O₂¹⁴⁺ at a bond length of 0.4, lowest ³Σu⁺ state: a two-sided bound from Temple's inequality, with a James–Coolidge function

Electrons 1 and 2 move around two fixed nuclei on the z axis: A, of charge 8, at z = −0.2, and B, of charge 8, at z = 0.2. Electron 1's distances from them are a₁ and b₁, electron 2's are a₂ and b₂, u is the distance between the electrons, and ∇ acts on the coordinates of both. E is the lowest level that is unchanged by rotations about the axis and by reflections in planes through it, is odd in z, and is antisymmetric in 1 and 2. In atomic units, without the constant Coulomb energy between A and B,
  H = −∇²/2 + V, with V = −8/a₁ − 8/a₂ − 8/b₁ − 8/b₂ + 1/u.
The task is to bound E from both sides, without a basis set. Proved bounds are rounded outwards at each step, starting from unrounded values, and the window comes from the printed bounds.

Use the prolate spheroidal coordinates λ₁ = (a₁ + b₁)/0.4 and μ₁ = (a₁ − b₁)/0.4, let p₁ = λ₁² − μ₁², and likewise for electron 2, so that V = 1/u − 80λ₁/p₁ − 80λ₂/p₂. The state is a function of λ₁, μ₁, λ₂, μ₂ and u that is antisymmetric in 1 and 2, and odd when μ₁ and μ₂ both change sign. With Δ = ∇²,
  |∇λ₁|² = 25(λ₁² − 1)/p₁, |∇μ₁|² = 25(1 − μ₁²)/p₁, |∇u|² = 2, Δλ₁ = 50λ₁/p₁, Δμ₁ = −50μ₁/p₁, Δu = 4/u,
  ∇λ₁·∇u = (λ₁(p₁ − λ₂² − μ₂² + 25u²) + 2λ₂μ₁μ₂)/(2up₁),
  ∇μ₁·∇u = −(μ₁(−p₁ − λ₂² − μ₂² + 25u²) + 2λ₁λ₂μ₂)/(2up₁),
and likewise with 1 and 2 exchanged. The other products of gradients are 0.

Let E₁ be the next level among states of this form. On these states (H − E)(H − E₁) ≥ 0, as no level lies between. For a trial state with mean ⟨H⟩ < E₁ and variance σ² = ⟨H²⟩ − ⟨H⟩², that gives
  ⟨H⟩ − σ²/(E₁ − ⟨H⟩) ≤ E ≤ ⟨H⟩ (Temple's inequality).
E₁ may be replaced by a proved lower bound that is still above ⟨H⟩, but not by a variational estimate, which is too high. So first bound E₁ from below.

Leaving out the repulsion can only lower each level, and leaves sums of two orbital energies. The two orbitals have opposite angular momenta about the axis, and a larger angular momentum costs more. The lowest such state of this form is 1σg1σu, and every other is at least as high as 1σg2σu, 2σg1σu or 1πu1πg.

To bound the orbital energies from below, let T = (k² − ∇²)/2 for one electron, and let −U be its attraction to the nuclei. By the Birman–Schwinger principle, it has as many levels below −k²/2 as kT⁻¹U has eigenvalues above k. For one nucleus of charge Z, that operator's eigenvalues are Z/n, and its eigenfunctions are the Sturmians of shell n, which are hydrogen-like orbitals that all have the exponent k. Keep the shells n ≤ N on each nucleus, and raise its other eigenvalues to Z/(N + 1). The result is the constant 16/(N + 1) plus an operator of finite rank, whose eigenvalues come from the Sturmians' overlaps, such as (1 + kR) exp(−kR) for two 1s Sturmians a distance R apart. Solving for k, separately for each parity in x, y and z, gives these lower bounds:
  orbital | N = 1 | N = 2 | N = 3
  1σg | −74.30 | −61.83 | −58.65
  2σg | −32.01 | −24.72 | −21.54
  1σu | −69.62 | −53.77 | −48.63
  1πu | −32.01 | −25.70 | −24.58
  2σu | −32.01 | −21.53 | −18.34
  1πg | −32.01 | −18.17 | −15.50
Those for N = 3 were verified in interval arithmetic. They give −76.99 for 1σg2σu, −70.17 for 2σg1σu and −40.08 for 1πu1πg, which proves E₁ ≥ −76.99.

Now take ψ = P exp(−S), with P a polynomial and S = α(λ₁ + λ₂). Then
  Hψ = (WP + ∇S·∇P − ΔP/2) exp(−S), with W = V + ΔS/2 − |∇S|²/2.
If every term of P has a factor 1 + u/2 or u², the term P/u cancels from Hψ, which simplifies the integrals, though a triplet's exact cusp would need 1 + u/4. The variance is the mean square of Hψ/ψ − ⟨H⟩, the deviation of the local energy. The tables of regions show where that is large, but do not steer the search. Each round screens the unused terms in a fixed list of 48, with rough integrals and exponents. It shortlists the three that look best and, at random, up to three that look poorer, optimizes these more accurately, and keeps whichever gives the least σ². From round 4 on, it also keeps the runner-up, not counting near-ties, if that cuts σ² by a further 12% or so. For each state that is kept, P is optimized again after S is rounded. These rounds are only computed, and the last state is then treated rigorously.

Start with S = 1.8(λ₁ + λ₂) and P = (1 + u/2)(μ₁ − μ₂).
Then ⟨H⟩ ≈ −95.2 and σ² ≈ 480. Temple's correction is about 480/18 ≈ 27.

Round 1. Of five regions, which may overlap, these have the largest shares of the variance:
  region | probability | share of σ² | mean deviation there
  an electron within 0.05 of a nucleus | 8% | 58% | −34
  an electron over 0.3 from both nuclei | 21% | 12% | 3
  μ₁μ₂ < −0.4 | 33% | 57% | −16
With the parameters that minimize σ² for each shortlisted term:
  term | its coefficient | ⟨H⟩ | σ²
  u²(μ₁³μ₂² − μ₁²μ₂³) | 3.9 | −97.2 | 272
  (1 + u/2)(λ₂μ₁³μ₂² − λ₁μ₁²μ₂³) | 0.53 | −97.1 | 320
  (1 + u/2)(μ₁²μ₂ − μ₁μ₂²) | −1.3 | −97.7 | 176
  (1 + u/2)(λ₁μ₁³μ₂² − λ₂μ₁²μ₂³) | 0.89 | −97.9 | 184
One more, within 2% of the best, is left out of the table.
Keep (1 + u/2)(μ₁²μ₂ − μ₁μ₂²). Rounded, S = 1.9(λ₁ + λ₂) and P = (1 + u/2)(μ₁ − μ₂ − 1.2(μ₁²μ₂ − μ₁μ₂²)).
Then ⟨H⟩ ≈ −97.6 and σ² ≈ 180. Temple's correction is about 180/21 ≈ 8.6.

Round 2. Of five regions, which may overlap, these have the largest shares of the variance:
  region | probability | share of σ² | mean deviation there
  an electron within 0.05 of a nucleus | 10% | 28% | −9
  μ₁μ₂ > 0.4 | under 0.5% | 12% | −130
  μ₁μ₂ < −0.4 | 51% | 32% | −2
With the parameters that minimize σ² for each shortlisted term:
  term | its coefficient | ⟨H⟩ | σ²
  u²(λ₂μ₁²μ₂ − λ₁μ₁μ₂²) | −1.8 | −97.71 | 140
  (1 + u/2)(λ₁λ₂μ₁³ − λ₁λ₂μ₂³) | 0.28 | −98.44 | 68.6
  (1 + u/2)(μ₁³ − μ₂³) | 0.45 | −98.45 | 66.4
  (1 + u/2)(λ₁μ₁³ − λ₂μ₂³) | 0.48 | −98.70 | 50.1
Keep (1 + u/2)(λ₁μ₁³ − λ₂μ₂³). Rounded, S = 1.9(λ₁ + λ₂) and P = (1 + u/2)(μ₁ − μ₂ − 1.6(μ₁²μ₂ − μ₁μ₂²) + 0.5(λ₁μ₁³ − λ₂μ₂³)).
Then ⟨H⟩ ≈ −98.69 and σ² ≈ 50. Temple's correction is about 50/22 ≈ 2.3.

Round 3. Of five regions, which may overlap, these have the largest shares of the variance:
  region | probability | share of σ² | mean deviation there
  an electron within 0.05 of a nucleus | 11% | 38% | −2
  an electron over 0.3 from both nuclei | 17% | 15% | within ±0.5
  μ₁μ₂ < −0.4 | 53% | 45% | 1
With the parameters that minimize σ² for each shortlisted term:
  term | its coefficient | ⟨H⟩ | σ²
  (1 + u/2)(λ₂μ₁⁴μ₂ − λ₁μ₁μ₂⁴) | −0.25 | −98.80 | 28.2
  u²(μ₁⁴μ₂ − μ₁μ₂⁴) | −2.2 | −98.74 | 25.4
  (1 + u/2)(μ₁⁴μ₂³ − μ₁³μ₂⁴) | −0.51 | −98.78 | 22.2
  (1 + u/2)(λ₁²λ₂μ₁ − λ₁λ₂²μ₂) | 0.032 | −98.73 | 48.9
Keep (1 + u/2)(μ₁⁴μ₂³ − μ₁³μ₂⁴). Rounded, S = 1.87(λ₁ + λ₂) and P = (1 + u/2)(μ₁ − μ₂ − 1.2(μ₁²μ₂ − μ₁μ₂²) + 0.4(λ₁μ₁³ − λ₂μ₂³) − 0.5(μ₁⁴μ₂³ − μ₁³μ₂⁴)).
Then ⟨H⟩ ≈ −98.79 and σ² ≈ 22. Temple's correction is about 22/22 ≈ 1.0.

Round 4. Of five regions, which may overlap, these have the largest shares of the variance:
  region | probability | share of σ² | mean deviation there
  an electron within 0.05 of a nucleus | 10% | 32% | within ±0.5
  an electron over 0.3 from both nuclei | 18% | 23% | 1
  μ₁μ₂ > 0.4 | 1% | 37% | −12
With the parameters that minimize σ² for each shortlisted term:
  term | its coefficient | ⟨H⟩ | σ²
  (1 + u/2)(λ₁μ₁²μ₂ − λ₂μ₁μ₂²) | 0.36 | −98.85 | 17.3
  (1 + u/2)(λ₂μ₁²μ₂ − λ₁μ₁μ₂²) | −0.46 | −98.89 | 13.5
  (1 + u/2)(λ₂²μ₁²μ₂ − λ₁²μ₁μ₂²) | −0.13 | −98.87 | 15.4
  (1 + u/2)(λ₁²μ₁ − λ₂²μ₂) | 0.049 | −98.85 | 20.4
  u⁴(μ₁ − μ₂) | −0.39 | −98.79 | 21.9
  u²(λ₂μ₁³ − λ₁μ₂³) | no gain (meaning under about 1%)
Keep (1 + u/2)(λ₂μ₁²μ₂ − λ₁μ₁μ₂²). Rounded, S = 1.9(λ₁ + λ₂) and P = (1 + u/2)(μ₁ − μ₂ − 0.6(μ₁²μ₂ − μ₁μ₂²) + 0.4(λ₁μ₁³ − λ₂μ₂³) − 0.5(μ₁⁴μ₂³ − μ₁³μ₂⁴) − 0.4(λ₂μ₁²μ₂ − λ₁μ₁μ₂²)).
Then ⟨H⟩ ≈ −98.88 and σ² ≈ 14. Temple's correction is about 14/22 ≈ 0.64.

Round 5. Of five regions, which may overlap, these have the largest shares of the variance:
  region | probability | share of σ² | mean deviation there
  an electron within 0.05 of a nucleus | 10% | 25% | within ±0.5
  an electron over 0.3 from both nuclei | 18% | 27% | 0.8
  μ₁μ₂ < −0.4 | 53% | 25% | 0.4
With the parameters that minimize σ² for each shortlisted term:
  term | its coefficient | ⟨H⟩ | σ²
  (1 + u/2)(λ₁μ₁²μ₂ − λ₂μ₁μ₂²) | 0.22 | −98.91 | 11.9
  (1 + u/2)(λ₁²μ₁ − λ₂²μ₂) | 0.072 | −98.95 | 9.64
  (1 + u/2)(λ₁μ₁ − λ₂μ₂) | 0.22 | −98.96 | 9.42
  (1 + u/2)(λ₁²λ₂μ₁ − λ₁λ₂²μ₂) | 0.062 | −98.94 | 10.3
Keep (1 + u/2)(λ₁μ₁ − λ₂μ₂). Rounded, S = 1.97(λ₁ + λ₂) and P = (1 + u/2)(μ₁ − μ₂ − 0.6(μ₁²μ₂ − μ₁μ₂²) + 0.5(λ₁μ₁³ − λ₂μ₂³) − 0.6(μ₁⁴μ₂³ − μ₁³μ₂⁴) − 0.6(λ₂μ₁²μ₂ − λ₁μ₁μ₂²) + 0.2(λ₁μ₁ − λ₂μ₂)).
Then ⟨H⟩ ≈ −98.96 and σ² ≈ 9.5. Temple's correction is about 9.5/22 ≈ 0.43.

Round 6. With the parameters that minimize σ² for each shortlisted term:
  term | its coefficient | ⟨H⟩ | σ²
  (1 + u/2)(μ₁³ − μ₂³) | 0.43 | −98.98 | 6.73
  u²(μ₁⁴μ₂ − μ₁μ₂⁴) | −1.6 | −98.96 | 7.33
  u³(μ₁³ − μ₂³) | 0.54 | −98.95 | 9.24
  (1 + u/2)(λ₁μ₁³μ₂² − λ₂μ₁²μ₂³) | 0.10 | −98.96 | 9.12
  (1 + u/2)(λ₁²μ₁³ − λ₂²μ₂³) | −0.16 | −98.96 | 7.83
The table's best two together give σ² ≈ 4.88.
Keep (1 + u/2)(μ₁³ − μ₂³) and u²(μ₁⁴μ₂ − μ₁μ₂⁴). Rounded, S = 1.99(λ₁ + λ₂) and P = (1 + u/2)(μ₁ − μ₂ − (μ₁²μ₂ − μ₁μ₂²) + 0.3(λ₁μ₁³ − λ₂μ₂³) − 0.5(μ₁⁴μ₂³ − μ₁³μ₂⁴) − 0.73(λ₂μ₁²μ₂ − λ₁μ₁μ₂²) + 0.7(λ₁μ₁ − λ₂μ₂) + 0.46(μ₁³ − μ₂³)) − 2u²(μ₁⁴μ₂ − μ₁μ₂⁴).
Then ⟨H⟩ ≈ −98.98 and σ² ≈ 5.1. Temple's correction is about 5.1/22 ≈ 0.23.

Round 7. Of five regions, which may overlap, these have the largest shares of the variance:
  region | probability | share of σ² | mean deviation there
  an electron within 0.05 of a nucleus | 10% | 21% | −0.4
  an electron over 0.3 from both nuclei | 17% | 20% | 0.3
  μ₁μ₂ < −0.4 | 52% | 32% | −0.1
With the parameters that minimize σ² for each shortlisted term:
  term | its coefficient | ⟨H⟩ | σ²
  u³(μ₁ − μ₂) | −1.6 | −98.99 | 3.84
  u²(λ₁μ₁ − λ₂μ₂) | −0.59 | −98.99 | 4.00
  (1 + u/2)(λ₁³μ₁ − λ₂³μ₂) | no gain
  u²(μ₁ − μ₂) | −1.4 | −98.99 | 3.38
  (1 + u/2)(λ₁λ₂μ₁ − λ₁λ₂μ₂) | 0.14 | −98.98 | 4.48
Keep u²(μ₁ − μ₂). Rounded, S = 1.94(λ₁ + λ₂) and P = (1 + u/2)(μ₁ − μ₂ − 1.3(μ₁²μ₂ − μ₁μ₂²) + 0.23(λ₁μ₁³ − λ₂μ₂³) − 0.5(μ₁⁴μ₂³ − μ₁³μ₂⁴) − 0.7(λ₂μ₁²μ₂ − λ₁μ₁μ₂²) + 0.73(λ₁μ₁ − λ₂μ₂) + 0.55(μ₁³ − μ₂³)) − 2u²(μ₁⁴μ₂ − μ₁μ₂⁴) − 1.4u²(μ₁ − μ₂).
Then ⟨H⟩ ≈ −98.99 and σ² ≈ 3.5. Temple's correction is about 3.5/22 ≈ 0.16.

Round 8. With the parameters that minimize σ² for each shortlisted term:
  term | its coefficient | ⟨H⟩ | σ²
  (1 + u/2)(λ₂μ₁³μ₂² − λ₁μ₁²μ₂³) | −0.046 | −98.99 | 3.32
  (1 + u/2)(λ₂²μ₁ − λ₁²μ₂) | 0.039 | −98.99 | 3.23
  (1 + u/2)(λ₁λ₂²μ₁ − λ₁²λ₂μ₂) | 0.025 | −98.99 | 3.19
  (1 + u/2)(λ₂μ₁ − λ₁μ₂) | 0.36 | −99.00 | 2.88
  (1 + u/2)(μ₁⁴μ₂ − μ₁μ₂⁴) | −0.14 | −98.99 | 2.89
  (1 + u/2)(λ₁λ₂μ₁ − λ₁λ₂μ₂) | 0.18 | −98.99 | 2.75
Keep (1 + u/2)(λ₁λ₂μ₁ − λ₁λ₂μ₂). Rounded, S = 2(λ₁ + λ₂) and P = (1 + u/2)(μ₁ − μ₂ − 1.3(μ₁²μ₂ − μ₁μ₂²) + 0.3(λ₁μ₁³ − λ₂μ₂³) − 0.5(μ₁⁴μ₂³ − μ₁³μ₂⁴) − 0.9(λ₂μ₁²μ₂ − λ₁μ₁μ₂²) + 0.7(λ₁μ₁ − λ₂μ₂) + 0.6(μ₁³ − μ₂³) + 0.2(λ₁λ₂μ₁ − λ₁λ₂μ₂)) − 2.5u²(μ₁⁴μ₂ − μ₁μ₂⁴) − 1.8u²(μ₁ − μ₂).
Then ⟨H⟩ ≈ −98.99 and σ² ≈ 2.8. Temple's correction is about 2.8/22 ≈ 0.13.

Round 9. Of five regions, which may overlap, these have the largest shares of the variance:
  region | probability | share of σ² | mean deviation there
  an electron within 0.05 of a nucleus | 10% | 25% | 0.1
  an electron over 0.3 from both nuclei | 17% | 26% | 0.1
  μ₁μ₂ < −0.4 | 52% | 29% | within ±0.05
With the parameters that minimize σ² for each shortlisted term:
  term | its coefficient | ⟨H⟩ | σ²
  (1 + u/2)(λ₂μ₁⁴μ₂ − λ₁μ₁μ₂⁴) | −0.078 | −99.00 | 2.52
  (1 + u/2)(μ₁⁴μ₂ − μ₁μ₂⁴) | −0.13 | −99.00 | 2.45
  u²(λ₁λ₂μ₁ − λ₁λ₂μ₂) | −0.094 | −99.00 | 2.70
  (1 + u/2)(λ₂³μ₁ − λ₁³μ₂) | no gain
  (1 + u/2)(λ₂μ₁³ − λ₁μ₂³) | no gain
One more, within 2% of the best, is left out of the table.
Keep (1 + u/2)(μ₁⁴μ₂ − μ₁μ₂⁴). Rounded, S = 2(λ₁ + λ₂) and P = (1 + u/2)(μ₁ − μ₂ − 1.2(μ₁²μ₂ − μ₁μ₂²) + 0.3(λ₁μ₁³ − λ₂μ₂³) − 0.47(μ₁⁴μ₂³ − μ₁³μ₂⁴) − 0.9(λ₂μ₁²μ₂ − λ₁μ₁μ₂²) + 0.72(λ₁μ₁ − λ₂μ₂) + 0.6(μ₁³ − μ₂³) + 0.2(λ₁λ₂μ₁ − λ₁λ₂μ₂) − 0.1(μ₁⁴μ₂ − μ₁μ₂⁴)) − 2.3u²(μ₁⁴μ₂ − μ₁μ₂⁴) − 1.8u²(μ₁ − μ₂).
Then ⟨H⟩ ≈ −98.99 and σ² ≈ 2.5. Temple's correction is about 2.5/22 ≈ 0.11.

Round 10. With the parameters that minimize σ² for each shortlisted term:
  term | its coefficient | ⟨H⟩ | σ²
  (1 + u/2)(λ₁μ₁³μ₂² − λ₂μ₁²μ₂³) | 0.36 | −99.00 | 1.57
  (1 + u/2)(λ₁²μ₁³ − λ₂²μ₂³) | 0.053 | −99.00 | 2.42
  (1 + u/2)(λ₁λ₂²μ₁ − λ₁²λ₂μ₂) | −0.070 | −99.00 | 2.15
  (1 + u/2)(μ₁³μ₂² − μ₁²μ₂³) | 0.42 | −99.00 | 1.64
Keep (1 + u/2)(λ₁μ₁³μ₂² − λ₂μ₁²μ₂³). Rounded, S = 1.96(λ₁ + λ₂) and P = (1 + u/2)(μ₁ − μ₂ − 1.1(μ₁²μ₂ − μ₁μ₂²) + 0.2(λ₁μ₁³ − λ₂μ₂³) − 0.2(μ₁⁴μ₂³ − μ₁³μ₂⁴) − 0.6(λ₂μ₁²μ₂ − λ₁μ₁μ₂²) + 0.69(λ₁μ₁ − λ₂μ₂) + 0.6(μ₁³ − μ₂³) + 0.1(λ₁λ₂μ₁ − λ₁λ₂μ₂) − 0.33(μ₁⁴μ₂ − μ₁μ₂⁴) + 0.36(λ₁μ₁³μ₂² − λ₂μ₁²μ₂³)) − 1.1u²(μ₁⁴μ₂ − μ₁μ₂⁴) − 1.6u²(μ₁ − μ₂).
Then ⟨H⟩ ≈ −99.00 and σ² ≈ 1.6. Temple's correction is about 1.6/22 ≈ 0.073.
One more round still finds a gain, but only 10 rounds were planned, so stop here.

For the last state kept, Neumann's expansion of 1/u reduces the integrals to one dimension, where they were enclosed in interval arithmetic. One term of (Hψ)² has a factor 1/u², which that expansion can't treat. It is the square of a vector's component along the line between the electrons, and where they are close it was bounded by the whole vector's square, which adds a little to the variance. The result is ⟨H⟩ ≈ −98.99952 and σ² ≤ 1.65. Temple's correction is at most 1.65/22.0 ≤ 0.0750, which proves −99.0746 ≤ E ≤ −98.9995, a window of 0.075.